The anatomy of a DQG certificate for quintet RuS, (14e, 10o)

The bond length is set to 2.10 Å. H is the Coulomb Hamiltonian of 14 electrons in the 10 natural orbitals of a ⁵A₁ CASSCF/def2-SVP (core potential on Ru) solution, with 9 inner orbitals (5 a₁, 2 b₁, 2 b₂) kept full. This finite model is defined by its integrals in double precision, and its lower bounds say nothing about the continuum.

Orbitals (C2v labels; main atomic weights):
1 (a₁): S 3sσ
2 (a₁): Ru 4dδ
3 (b₁), 4 (b₂): π; S 3p 65%, Ru 4d 34%
5 (a₁): σ; S 3p 64%, Ru 4d 31%
6 (b₁), 7 (b₂): π*; Ru 4d 65%, S 3p 34%
8 (a₁): mixed σ; Ru 4d 50%, Ru 5s 36%
9 (a₂): Ru 4dδ
10 (a₁): σ*; Ru 5s 53%, S 3p 22%

The determinant Φ with occupations |2222211110⟩ and unpaired spins up lies at −491.4737 hartree. E is H's lowest quintet eigenvalue, in millihartree (mEh) from there, and −E will be called the correlation energy. Which spin and symmetry blocks of the D, Q and G conditions carry the lower bound, and which squares hold its slack?

Energy bounds are rounded outwards (lower ones down, upper ones up). The gaps and percentages that follow come from the printed numbers, except the channels' shares in Φ and Ψ, which are rounded to add up to 100%.

⟨H⟩ is linear in the one- and two-electron density matrices (the moments), so its minimum under conditions that every state obeys is a lower bound, here certified in interval arithmetic. The minimizing moments are called the optimum. With annihilators a, occupations n = a†a and their total N, ⟨B†B⟩ ≥ 0 for any linear combination B of monomials aa (D), a†a† (Q) or a†a (G). For aaa (T1) or a†aa (T2), the three-electron terms cancel in ⟨B†B + BB†⟩ ≥ 0. T2′ is ⟨B†B + CC†⟩ ≥ 0, where C is of type a†aa and B adds single annihilators to it. The moments are averaged over the quintet (Φ's and Ψ's below, too), and obey the sum rules ⟨S²⟩ = 6 and ⟨X(N − 14)⟩ = 0 for X = 1 or a†a. So the 14 electrons form 25 singlet and 66 triplet pairs, and the 6 holes 3 and 12. The singlet operators are P(p,q) = (a_p↑a_q↓ + a_q↑a_p↓)/√2, P(p,p) = a_p↑a_p↓ and C(p,q) = (a†_p↑a_q↑ + a†_p↓a_q↓)/√2, and the triplets are represented by R(p,q) = a_p↑a_q↑ and M(p,q) = a†_p↑a_q↓. Each condition thus splits into a singlet and a triplet channel, which are matrices with a row for each operator.

Full CI (576 ⁵A₁ functions) gives a state Ψ with the leading weights |2222211110⟩ 0.899, |2211222110⟩ 0.023, |2212121111⟩ 0.014, |2221112111⟩ 0.014, |2222011112⟩ 0.0071, |2212121210⟩ 0.0069 and occupations 1.999, 1.991, 1.945, 1.945, 1.921, 1.054, 1.054, 1.024, 1.004, 0.064. Another quintet lies only about 3.5 mEh higher, so an optimum may resemble a mixture of states more than Ψ. Ψ proves E ≤ −69.56 and is numerically exact, so a lower bound's gap to that is its own slack. DQG gives E ≥ −88.95 in 0.5 s, a gap of 19.39 mEh, or 28% of the correlation energy.

The multipliers found write H − L = Σ w B†B, with L the bound and w ≥ 0 in mEh, up to the sum rules and the spin average. So in Φ the squares add up to −L = 88.95 mEh. These are the largest, with the leading terms of each normalized B (all such details are uncertified).
block | terms of B that annihilate Φ | its other terms | w | ⟨B†B⟩ in Φ | product
G singlet A₁ | 0.48 C(5,10) + 0.38 C(3,6) − 0.38 C(4,7) + … | 0.25 C(9,9) + 0.24 C(2,2) + 0.19 C(6,3) − 0.19 C(7,4) − 0.16 C(5,5) + … | 1076 | 0.058 | 62.4
Q singlet A₁ | 0.90 P†(1,1) + 0.25 P†(1,10) + 0.18 P†(5,5) + … | 0.05 P†(10,10) − 0.05 P†(8,10) | 586 | 0.0036 | 2.11
G singlet B₁ | 0.58 C(6,10) + 0.36 C(3,5) + 0.31 C(3,10) + … | 0.15 C(6,2) − 0.08 C(9,4) + 0.06 C(10,6) + 0.04 C(6,5) + 0.02 C(10,3) | 110 | 0.018 | 1.98
G singlet B₂ | 0.58 C(7,10) − 0.36 C(4,5) − 0.31 C(4,10) + … | −0.15 C(7,2) + 0.08 C(9,3) + 0.06 C(10,7) + 0.04 C(7,5) − 0.02 C(10,4) | 110 | 0.018 | 1.98
That is 77% of the sum.

In Ψ they add up to the gap, and the bound would be exact if every B annihilated Ψ. These are the largest there.
block | terms of B that annihilate Φ | its other terms | w | ⟨B†B⟩ in Ψ | product
G singlet A₁ | 0.48 C(5,10) + 0.38 C(3,6) − 0.38 C(4,7) + … | 0.25 C(9,9) + 0.24 C(2,2) + 0.19 C(6,3) − 0.19 C(7,4) − 0.16 C(5,5) + … | 1076 | 0.0033 | 3.55
G singlet B₁ | 0.58 C(6,10) + 0.36 C(3,5) + 0.31 C(3,10) + … | 0.15 C(6,2) − 0.08 C(9,4) + 0.06 C(10,6) + 0.04 C(6,5) + 0.02 C(10,3) | 110 | 0.014 | 1.54
G singlet B₂ | 0.58 C(7,10) − 0.36 C(4,5) − 0.31 C(4,10) + … | −0.15 C(7,2) + 0.08 C(9,3) + 0.06 C(10,7) + 0.04 C(7,5) − 0.02 C(10,4) | 110 | 0.014 | 1.54
G singlet A₁ | 0.50 C(3,6) + 0.50 C(4,7) + 0.24 C(2,8) + … | 0.33 C(6,6) − 0.33 C(7,7) + 0.19 C(3,3) − 0.19 C(4,4) + 0.17 C(8,2) + … | 80.0 | 0.012 | 0.960
That is 39% of the sum.

Each channel's share of those two sums, over all its squares before rounding, and the bound without it:
channel | rows | in Φ | in Ψ | E ≥ without it | factor on the gap
D singlet | 55 | 1% | 2% | −90.8 | ×1.10
D triplet | 45 | < 1% | < 1% | −88.95 | ×1.00
Q singlet | 55 | 9% | 16% | −173.9 | ×5.38
Q triplet | 45 | 4% | 10% | −95.3 | ×1.33
G singlet | 100 | 84% | 65% | −768 | ×36.0
G triplet | 100 | 2% | 7% | −91.0 | ×1.11

Without the G singlet, the optimum violates G, for example on orbitals 2 [Ru 4dδ], 5 [σ] and 10 [σ*]. Take B₁ = a†₂↑a₅↑ and B₂ = a†₂↑a₁₀↑.
rounded mean of | Ψ | optimum
B₁†B₁ = (1−n₂↑)n₅↑ = n₅↑ − n₂↑n₅↑ | 0.005 | 0.164
B₂†B₂ = (1−n₂↑)n₁₀↑ = n₁₀↑ − n₂↑n₁₀↑ | 0.001 | −0.008
B₁†B₂ = (1 − n₂↑)a†₅↑a₁₀↑ | 0.000 | 0.276
The last column's −0.008 for B₂ is already impossible, and the cross term makes it worse. For B = B₁ − B₂, ⟨B†B⟩ = 0.164 − 0.008 − 2×0.276 = −0.396, against 0.006 in Ψ.

Without the Q singlet, the optimum violates Q, for example on orbitals 4 [π] and 7 [π*]. Take B₁ = a†₇↑a†₇↓ and B₂ = a†₄↑a†₄↓.
rounded mean of | Ψ | optimum
B₁†B₁ = (1−n₇↑)(1−n₇↓) = 1 − n₇↑ − n₇↓ + n₇↑n₇↓ | 0.000 | 0.033
B₂†B₂ = (1−n₄↑)(1−n₄↓) = 1 − n₄↑ − n₄↓ + n₄↑n₄↓ | 0.000 | −0.010
B₁†B₂ = a₇↓a₇↑a†₄↑a†₄↓ = a†₄↑a†₄↓a₇↓a₇↑ | 0.000 | −0.161
The last column's −0.010 for B₂ is already impossible, and the cross term makes it worse. For B = B₁ + B₂, ⟨B†B⟩ = 0.033 − 0.010 − 2×0.161 = −0.299, against 0.000 in Ψ.

Without the Q triplet, the optimum violates Q, for example on orbitals 3 [π] and 6 [π*]. For B = a†₃↑a†₆↑, B†B = (1−n₃↑)(1−n₆↑) = 1 − n₃↑ − n₆↑ + n₃↑n₆↑ has the mean 0.001 in Ψ, but −0.013 in that optimum.

Without the G triplet, the optimum violates G, for example on orbital 10 [σ*]. For B = a†₁₀↑a₁₀↓, B†B = (1−n₁₀↑)n₁₀↓ = n₁₀↓ − n₁₀↑n₁₀↓ has the mean 0.023 in Ψ, but −0.030 in that optimum.

Without the D singlet, the optimum violates D, for example on orbitals 8 [mixed σ] and 10 [σ*]. Take B₁ = a₈↓a₈↑ and B₂ = a₁₀↓a₁₀↑.
rounded mean of | Ψ | optimum
B₁†B₁ = n₈↑n₈↓ | 0.025 | 0.126
B₂†B₂ = n₁₀↑n₁₀↓ | 0.009 | 0.033
B₁†B₂ = a†₈↑a†₈↓a₁₀↓a₁₀↑ | 0.001 | −0.102
In the last column the cross term's size exceeds the Cauchy–Schwarz limit √(0.126×0.033) = 0.064. For B = B₁ + B₂, ⟨B†B⟩ = 0.126 + 0.033 − 2×0.102 = −0.045, against 0.036 in Ψ.

Dropping a single symmetry block of G gives these lower bounds, and factors on the gap.
symmetry | rows | singlet | triplet
A₁ | 34 | −755 (×35.4) | −91.0 (×1.11)
A₂ | 18 | −95.6 (×1.34) | −88.95 (×1.00)
B₁ | 24 | −104.8 (×1.82) | −88.99 (×1.00)
B₂ | 24 | −104.8 (×1.82) | −88.99 (×1.00)

Adding three-index channels to DQG, one at a time:
added | rows | E ≥ | gap closed | seconds
T1 doublet | 330 | −86.40 | 13% | 1.1
T1 quartet | 120 | −88.83 | 0.6% | 0.6
T2′ doublet | 1010 | −72.42 | 85% | 8.6
T2′ quartet | 450 | −87.30 | 8.5% | 1.5
all four | 1910 | −72.39 | 85% | 12